Density-matrix conditions for an acyclic C₁₀H₁₂ hydrocarbon in the Hubbard model

The molecule is C₁₀H₁₂, with the SMILES C=CC(=C)C=CC(=C)C=C. Its 10 carbons, numbered in that order, have one π orbital each, and the nine bonds are 1–2–3–4, 5–6–7–8, 9–10, 3–5 and 7–9. The Hamiltonian is H = −Σ tᵢⱼhᵢⱼ + U Σ nᵢ↑nᵢ↓, where hᵢⱼ = Σσ (c†ᵢσ cⱼσ + h.c.) hops along a bond. The hopping tᵢⱼ is 0.9 on 2–3, 3–5, 6–7 and 7–9, and 1.1 on the other bonds, with U = 2.

We bound E₀, the lowest energy of this finite lattice model with 10 π electrons and any spin, by minimizing ⟨H⟩ under conditions that every two-electron density matrix obeys. The dual solutions are verified in interval arithmetic.

Bounds are rounded outwards (lower ones down, upper ones up, after a tiny safety margin that can shift even round values). Gaps, gains and their percentages come from the printed numbers.

The Hückel levels are ±2.031, ±1.746, ±1.100, ±0.800 and ±0.516, so 10 free electrons close a shell below a gap of 1.032. The best determinant found, which breaks spin symmetry with |n↑ − n↓| up to 0.39, gives E₀ ≤ −7.4025 and a Lanczos vector of spin 0 over 63,504 determinants gives E₀ ≤ −8.2829, a correlation energy of 0.8804.

Averaged over spin rotations and the symmetry (1↔10, 2↔9, 3↔7, 4↔8, 5↔6), the one- and two-electron density matrices have 1355 distinct entries, which fix ⟨H⟩ and are tied by ⟨Σnᵢ⟩ = 10 and ⟨c†c(Σnᵢ − 10)⟩ = 0. Condition D asks for ⟨A†A⟩ ≥ 0 for every combination A of products cc, which gives blocks of 55 singlet and 45 triplet pairs. Alone, it lets all 45 electron pairs take the ground state of two electrons with the one-body terms divided by 9. That energy is at least −0.4223 for a singlet and −0.4197 for a triplet, so E₀ ≥ 45×(−0.4223) = −19.0035. This puts 7.42 electrons in one orbital.

Q does the same for c†c†, and G for c†c less a constant, with 100 charge and 100 spin operators. T1 and T2 ask for ⟨A†A + AA†⟩ ≥ 0 with A made of ccc or of c†cc, in which three-electron terms cancel. Here their terms lie on at most two atoms or on one of the 10 connected triples. Symmetry splits the blocks further.

conditions | largest block | seconds | E₀ ≥ | gap/correlation energy
DQ | 30 | 1.7 | −9.784 | 171%
DG | 50 | 7.0 | −8.3705 | 10%
DQG | 50 | 8.0 | −8.3493 | 7.5%
DQG + T1 | 55 | 9.9 | −8.3168 | 3.9%
DQG + T2 terms within a bond | 50 | 8.6 | −8.3493 | 7.5%
DQG + T2 terms on any two atoms | 140 | 13 | −8.3082 | 2.9%
DQG + T1 + T2 | 170 | 21 | −8.2969 | 1.6%

The optima found violate the missing conditions by these lowest eigenvalues, for A with a unit vector of coefficients over distinct products of spin orbitals.

optimum | Q (singlet, triplet) | G (charge, spin) | T1 (spin ½, 3/2) | T2 (spin ½, 3/2)
D | −3.9, −3.9 | −16, −30 | −3.1, −1.8 | −14, −13
DQ | imposed | −0.39, −0.39 | −0.080, −0.038 | −0.44, −0.34
DG | −0.036, −0.0058 | imposed | −0.013, −0.0020 | −0.018, −0.0099
DQG | imposed | imposed | −0.0055, −0.0015 | −0.0088, −0.0073
DQG + T1 | imposed | imposed | imposed | −0.011, −0.0064

A most violated T2 operator at the DQG optimum has 18%, 79% and 3% of its weight on one, two and three atoms. Of the 0.0524 that T1 and T2 gain together, T1 alone brings 62% and T2 within bonds 0%. Taking one block out of DQG lowers its unrounded bound by 0.127 for G's spin block, 0.056 for G's charge block, 0.017 for D's singlets and 0.017 for Q's singlets, and by under 0.001 for D's triplets or Q's triplets. Some of the uncertified optimal moments compare with the symmetry-averaged trial state's as follows.

moment | DQ | DQG | all five | trial state
⟨n₁↑n₁↓⟩ | 0.079 | 0.148 | 0.150 | 0.150
⟨n₂↑n₂↓⟩ | 0.079 | 0.161 | 0.163 | 0.164
⟨n₃↑n₃↓⟩ | 0.084 | 0.169 | 0.177 | 0.179
⟨n₄↑n₄↓⟩ | 0.084 | 0.143 | 0.149 | 0.151
⟨n₅↑n₅↓⟩ | 0.084 | 0.160 | 0.166 | 0.168
⟨h₁₂⟩ | 1.749 | 1.709 | 1.721 | 1.725
⟨h₂₃⟩ | 0.584 | 0.679 | 0.657 | 0.650
⟨h₃₄⟩ | 1.634 | 1.565 | 1.598 | 1.611
⟨h₃₅⟩ | 0.625 | 0.728 | 0.700 | 0.685
⟨h₅₆⟩ | 1.638 | 1.579 | 1.612 | 1.624
⟨S₁·S₂⟩ | −1.004 | −0.465 | −0.468 | −0.470
⟨S₂·S₃⟩ | −0.138 | −0.086 | −0.069 | −0.066
⟨S₃·S₄⟩ | −0.892 | −0.395 | −0.403 | −0.406
⟨S₃·S₅⟩ | −0.155 | −0.099 | −0.079 | −0.073
natural occupation 4 | 1.923 | 1.890 | 1.895 | 1.898
natural occupation 5 | 1.923 | 1.845 | 1.861 | 1.873
natural occupation 6 | 0.077 | 0.155 | 0.138 | 0.127
natural occupation 7 | 0.077 | 0.110 | 0.105 | 0.102

As U varies, the first three rungs give these lower bounds.

U | best determinant | trial spin | E₀ ≤ | DQ | DG | DQG | last gap/correlation energy
−4 | −24.363 | 0 | −25.748 | −180.001 | −26.008 | −25.946 | 14%
1 | −9.886 | 0 | −10.114 | −10.757 | −10.137 | −10.132 | 7.9%
2 | −7.4025 | 0 | −8.2829 | −9.784 | −8.3705 | −8.3493 | 7.5%
4 | −4.363 | 0 | −5.748 | −8.490 | −5.994 | −5.947 | 14%
8 | −2.286 | 0 | −3.330 | −6.929 | −3.677 | −3.641 | 30%
16 | −1.156 | 0 | −1.744 | −5.245 | −2.025 | −2.014 | 46%